The 3pσ level of KF²⁷⁺ at R = 0.8 bohr

An electron in ℝ³ has H = −½Δ − 19/r_A − 9/r_B in atomic units, with A and B fixed 0.8 apart. In ξ = (r_A+r_B)/0.8 and η = (r_B−r_A)/0.8, 3pσ has axial angular momentum m = 0, one node in ξ and one node in η. We enclose the 3pσ eigenvalue E.

Bounds are rounded outwards (lower ones down, upper ones up). Gaps and percentages come from the printed numbers, unless stated otherwise.

At R = 0 the level is the 3p state of charge 28, at −392/9. 2sσ and 3pσ never cross, so at large R they end at −361/8 (n = 2 on A) and −361/18 (n = 3 on A), 3pσ with parabolic numbers n₁ = 1, n₂ = 1.

With E = −(25/8)p², 2r_Ar_B(H−E) splits into
X = −∂(ξ²−1)∂ + p²(ξ²−1) − 22.4ξ on ξ > 1 and Y = −∂(1−η²)∂ + p²(1−η²) − 8η on |η| < 1.
Let α be X's second eigenvalue, and β Y's second. Both grow with p, and they cancel at the p of 3pσ. So any p and λ with α ≥ λ ≥ −β prove E ≥ −(25/8)p², and the reverse inequalities prove the reverse.

For a lower bound take p = 3.15 and λ = −9.25, and put ν = 22.4/2p = 32/9 and x = 6.3(ξ−1). Expand in Laguerre functions, f = e^(−x/2) Σ cₖLₖ(x). X is the diagonal 12.6(k+1/2) − ν(ν−1) − 22.4, plus D†D with D = x d/dx + x/2 − 23/9. D†D is a sum of squares that link neighbouring k. Dropping the squares that reach k ≥ 3 can only lower X + 9.25. It leaves a diagonal tail ≥ 21.8 and this form, exact in the proof and rounded here:
−15.94c₀² − 3.336c₁² + 9.264c₂² + (2.556c₀ + c₁)² + (1.556c₁ + 2c₂)².
Gaussian elimination, here and below on the exact form, gives the pivots −9.41 (c₀), 0.778 (c₁), 0.818 (c₂). Each negative one counts an eigenvalue under λ, and with one negative pivot, α ≥ −9.25.

On series Σ (2l+1)uₗPₗ(η) of Legendre polynomials, Y − 9.25 has the form Σ [(2l+1)(l²+l−17.25)uₗ² + 8(l+1)(uₗ−uₗ₊₁)² + 9.9225(l+1)(l+2)(uₗ−uₗ₊₂)²/(2l+3)]. Dropping the squares that reach l ≥ 7 leaves a tail ≥ 38.75 and this symmetric 7×7 band matrix:
l | diagonal | to l+1 | to l+2 | pivot
0 | −2.635 | −8 | −6.615 | −2.64
1 | −9.843 | −16 | −11.91 | 14.4
2 | 7.375 | −24 | −17.01 | 22.8
3 | 53.21 | −32 | −22.05 | 24.7
4 | 140.8 | −40 | −27.06 | 37.4
5 | 250.3 | −48 | – | 50.0
6 | 396.8 | – | – | 146
With one negative pivot, β ≥ 9.25 and E ≥ −(25/8)(3.15)² ≥ −31.01.

For an upper bound keep every square, but set the coefficients with k ≥ 3 or l ≥ 7 to zero, which can only raise α and β. At p = 3.13, λ = −9.3 and ν = 1120/313, X + 9.3 gives
−16.07c₀² − 3.546c₁² + 8.974c₂² + (2.578c₀ + c₁)² + (1.578c₁ + 2c₂)² + (0.5783c₂)²,
with pivots −9.42 (c₀), 0.651 (c₁), −2.00 (c₂), so α < −9.3. Y − 9.3 gives Σ [(2l+1)(l²+l−17.3)uₗ² + 8(l+1)(uₗ−uₗ₊₁)² + 9.7969(l+1)(l+2)(uₗ−uₗ₊₂)²/(2l+3)]:
l | diagonal | to l+1 | to l+2 | pivot
0 | −2.769 | −8 | −6.531 | −2.77
1 | −10.14 | −16 | −11.76 | 13.0
2 | 6.826 | −24 | −16.79 | 21.6
3 | 52.43 | −32 | −21.77 | 20.6
4 | 139.8 | −40 | −26.72 | 11.8
5 | 281.1 | −48 | – | −454
6 | 488.4 | – | – | 572
With 2 negative pivots, β < 9.3 and E < −30.61.

Keeping N Laguerre and L Legendre terms, and tuning p, gives these bounds on E. The spreads are the distances between the two bounds on α, and on β, at the true p.
N | L | α spread | β spread | lower | upper | gap/(−E) | time
0 | 0 | – | – | −83.2 | none | – | 40 ms
3 | 3 | 0.02 | 7 | −43.4 | −28.8 | 47% | 7 ms
3 | 5 | 0.02 | 1 | −32.6 | −30.6 | 6.5% | 6 ms
3 | 7 | 0.02 | 0.02 | −30.927 | −30.870 | 0.18% | 6 ms
4 | 9 | 3×10⁻⁵ | 0.0001 | −30.87908 | −30.87889 | 0.00062% | 6 ms
5 | 11 | 3×10⁻⁷ | 1×10⁻⁷ | −30.87891207 | −30.87891137 | 2.3×10⁻⁶% | 6 ms
The first row, with no squares, solves 6p + 11.2/p − 125.44/p² = 28.4. With long cuts but one whole group of squares omitted, the bound is −57.2 without 8(1−η) (85% too low), −48.4 without p²(1−η²) (57% too low) and −35.1 without D†D (14% too low).

Uncertified, the eigenfunctions of X and Y for 3pσ have ⟨ξ⟩ = 1.529, ⟨ξ²⟩ = 2.543, ⟨η⟩ = 0.243 and ⟨η²⟩ = 0.318. So ⟨1/r_A⟩ = (5/2)(1.529 + 0.243)/(2.543 − 0.318) = 1.99, ⟨1/r_B⟩ = (5/2)(1.529 − 0.243)/(2.543 − 0.318) = 1.44. Their unrounded values give ⟨−½Δ⟩ = 19.9 and, by the virial theorem, dE/dR = 14.

Changing the number of η nodes from 1, cuts that reach a gap of 0.01% before rounding give:
level | ξ, η nodes | p | N | L | E
2sσ | 1, 0 | 4.2 | 3 | 8 | [−54.485, −54.479]
3pσ | 1, 1 | 3.1 | 4 | 8 | [−30.882, −30.878]
4dσ | 1, 2 | 2.9 | 4 | 8 | [−26.881, −26.879]
5fσ | 1, 3 | 2.5 | 4 | 9 | [−19.983, −19.981]
6gσ | 1, 4 | 2.0 | 6 | 9 | [−12.769, −12.767]